Bose–Hubbard model on the triangular superlattice at filling 1/2

Each site of the infinite triangular superlattice (a triangular lattice with A on one of its three sublattices and B on the others) holds any number of bosons, n = b†b. An A site (1/3 of all) has 6 AB bonds, and a B site has 3 AB bonds and 3 BB bonds.
H = −Σ_AB K_ij − 2 Σ_BB K_ij + Σ u_i, with K_ij = b_i†b_j + h.c. and u = 20n(n − 1), to which B sites add −12n.
Bound e, the lowest energy per site at mean density ⟨n⟩ = 1/2.

Bounds and percentage ranges are rounded outwards (lower ends down, upper ends up). Gaps and other percentages come from the printed numbers.

Anderson's bound writes H as a sum of overlapping cluster Hamiltonians h, each at least its lowest level. A chemical potential handles the density: replacing u by v = u + 9.9n shifts e by 4.95. Each h conserves N = Σ n, so small N can be diagonalized (levels at or near the minimum are rounded down, to certified floors). For the tail of large N, h is bounded by a sum of one-site floors, since ±K_ij ≤ n_i + n_j.
An AB bond, from A to B, has h = −K₁₂ + (1/6)v₁ + (1/9)v₂. On |0, 2⟩, |1, 1⟩, |2, 0⟩ it is [179/45, −√2, 0; −√2, 17/12, −√2; 0, −√2, 299/30]. For N = 0…2 the lowest levels are 0, −0.6653, 0.609. For whole n the floor is (10/3)n² − (161/60)n ≥ 0.7n − 0.05 on A and (20/9)n² − (311/90)n ≥ 0.7n − 29/15 on B, so h ≥ 0.7N − 119/60, which is at least −0.5834 from N = 2 on.
A BB bond has h = −2K₁₂ + (2/9)(v₁ + v₂). On |1, 1⟩, |2, 0⟩ (symmetrized) it is [−14/15, −4; −4, 358/45]. For N = 0…2 the lowest levels are 0, −2.467, −2.4683. For whole n the floor is (40/9)n² − (311/45)n ≥ 5n − 112/15 on each end, so h ≥ 5N − 224/15, which is at least 0.0666 from N = 3 on.
So e ≥ −4.95 + 2 × (−0.6653) − 2.4683 ≥ −8.749.

For the star of bonds around an A site, let h be 0.61u + 6.75n at the centre, plus the mean of 0.18u + 1.86n − 3.36K over its 6 AB neighbours. For N = 0…10 the lowest levels are 0, −0.316, −0.562, −0.736, −0.832, −0.8392, −0.726, −0.111, 0.682, 1.62, 2.695. For whole n the floor is 12.2n² − 8.81n ≥ 0.6n on the centre and 0.6n² − 1.21n ≥ 0.6n − 1.22 on each of 6 tips, so h ≥ 0.6N − 7.32, which is at least −0.72 from N = 11 on.
For the star of bonds around a B site, let h be 0.52u + 5.02n at the centre, plus the mean of 0.195u + 1.39n − 1.32K over its 3 AB neighbours, plus the mean of 0.39u + 3.58n − 3K over its 3 BB neighbours. For N = 0…6 the lowest levels are 0, −2.693, −3.713, −4.2054, −4.2, −3.889, −3.365, and none is below −2.536 from there to N = 9. For whole n the floor is 10.4n² − 15.94n ≥ 3n − 8.54 on the centre, 1.3n² − (383/300)n ≥ 3n − 503/150 on each of 3 tips and 2.6n² − (119/30)n ≥ 3n − 131/30 on each of 3 tips, so h ≥ 3N − 31.7, which is at least −1.7 from N = 10 on.
The stars add up to H with u replaced by u + 9.53n, so e ≥ −4.765 + 1/3 × (−0.8392) + 2/3 × (−4.2054) ≥ −7.849.

Trial states bound e from above. The best Gutzwiller product of one-site states that was found has probabilities P(0), P(1), … ≈ 0.890, 0.109, 0.001, <0.001, … with |⟨b⟩| = 0.33 on A, and 0.322, 0.661, 0.017, <0.001, … with |⟨b⟩| = 0.61 on B. From its unrounded amplitudes, on-site energy −5.094 and hopping −2.294 give e ≤ −7.388. Products of clusters of 2 and 1 sites, holding 1/3 of the BB bonds, give −7.427. Those of 3 sites, holding 1/3 of the AB bonds and 1/3 of the BB bonds, give −7.441. Those of 4 sites, holding 5/12 of the AB bonds and 5/12 of the BB bonds, give −7.456.

In the table, a cluster's bonds first have equal weights within a class, each with its share of its ends. Then each u, n and bond gets its own weight. The chemical potential is optimized for every entry. Sectors up to the listed N are certified one by one, on symmetric states, which hold the lowest level by Perron–Frobenius. A star's rim is the bonds among its tips. Gaps from the reweighted bounds to −7.456 are relative to T = 2.33, the size of the hopping energy in the cluster product.
clusters | sites | N ≤ | states in the largest sector | e ≥ (equal) | e ≥ (reweighted) | gap | seconds
bonds | 2, 2 | 24 | 25 | −8.748 | −8.376 | 39% | 0.1
triangles | 3 | 5 | 12 | −8.123 | −8.123 | 29% | 0.03
two triangles on one bond | 4, 4 | 6 | 50 | −8.111 | −8.020 | 24% | 0.2
stars | 7, 7 | 10 | 678 | −7.900 | −7.847 | 17% | 0.6
stars with their rims | 7, 7 | 10 | 1506 | −7.847 | −7.799 | 15% | 1

Once averaged over the lattice's symmetries, a state has the same ⟨n⟩, ⟨u⟩ and ⟨K⟩ throughout each class, and reweighting exploits that. The optimum of the equally weighted stars with their rims has these uncertified averages:
part | averages | its best share of the class's u or K
α: 1 A site of degree 6 | ⟨n⟩ = 0.12, ⟨u⟩ = 0.04 | 0.99
β: 6 B sites of degree 3 | ⟨n⟩ = 0.71, ⟨u⟩ = −7.75 | 0.99
6 AB bonds α–β | ⟨K⟩ = 0.46 | 1.00
6 BB bonds β–β | ⟨K⟩ = 0.93 | 0.99
γ: 1 B site of degree 6 | ⟨n⟩ = 0.67, ⟨u⟩ = −7.49 | 0.01
δ: 3 A sites of degree 3 | ⟨n⟩ = 0.10, ⟨u⟩ = 0.02 | 0.01
ε: 3 B sites of degree 3 | ⟨n⟩ = 0.68, ⟨u⟩ = −7.78 | <0.01
3 AB bonds γ–δ | ⟨K⟩ = 0.41 | <0.01
3 BB bonds γ–ε | ⟨K⟩ = 0.88 | 0.01
6 AB bonds δ–ε | ⟨K⟩ = 0.44 | <0.01
After reweighting, and leaving out any cluster whose bonds get almost no weight, ⟨u⟩ = 0.04 on A sites, ⟨u⟩ = −7.64 on B sites, ⟨K⟩ = 0.45 on AB bonds and ⟨K⟩ = 0.91 on BB bonds. Leaving the weights of n, of u or of the bonds unoptimized gives −7.841, −7.829 or −7.838. With all weights free, also making equivalent sites agree on every P(n) up to n = 4 adds nothing visible. Thus −7.799 ≤ e ≤ −7.456, and the Gutzwiller bound is too high by 2.9% to 18% of T.

With the hopping scaled by s, using reweighted stars with their rims:
s | e ≥ | Gutzwiller e ≤ | its largest |⟨b⟩|
1/4 | −6.276 | −6.212 | 0.46
1/2 | −6.662 | −6.493 | 0.50
3/4 | −7.171 | −6.877 | 0.56
5/4 | −8.520 | −8.014 | 0.65
3/2 | −9.305 | −8.725 | 0.68
2 | −10.986 | −10.310 | 0.71
As e is concave in s, the true hopping energy at s = 1 is at least (−10.986 + 7.456)/1 = −3.53 and at most (−7.456 + 6.662)/0.5 = −1.588.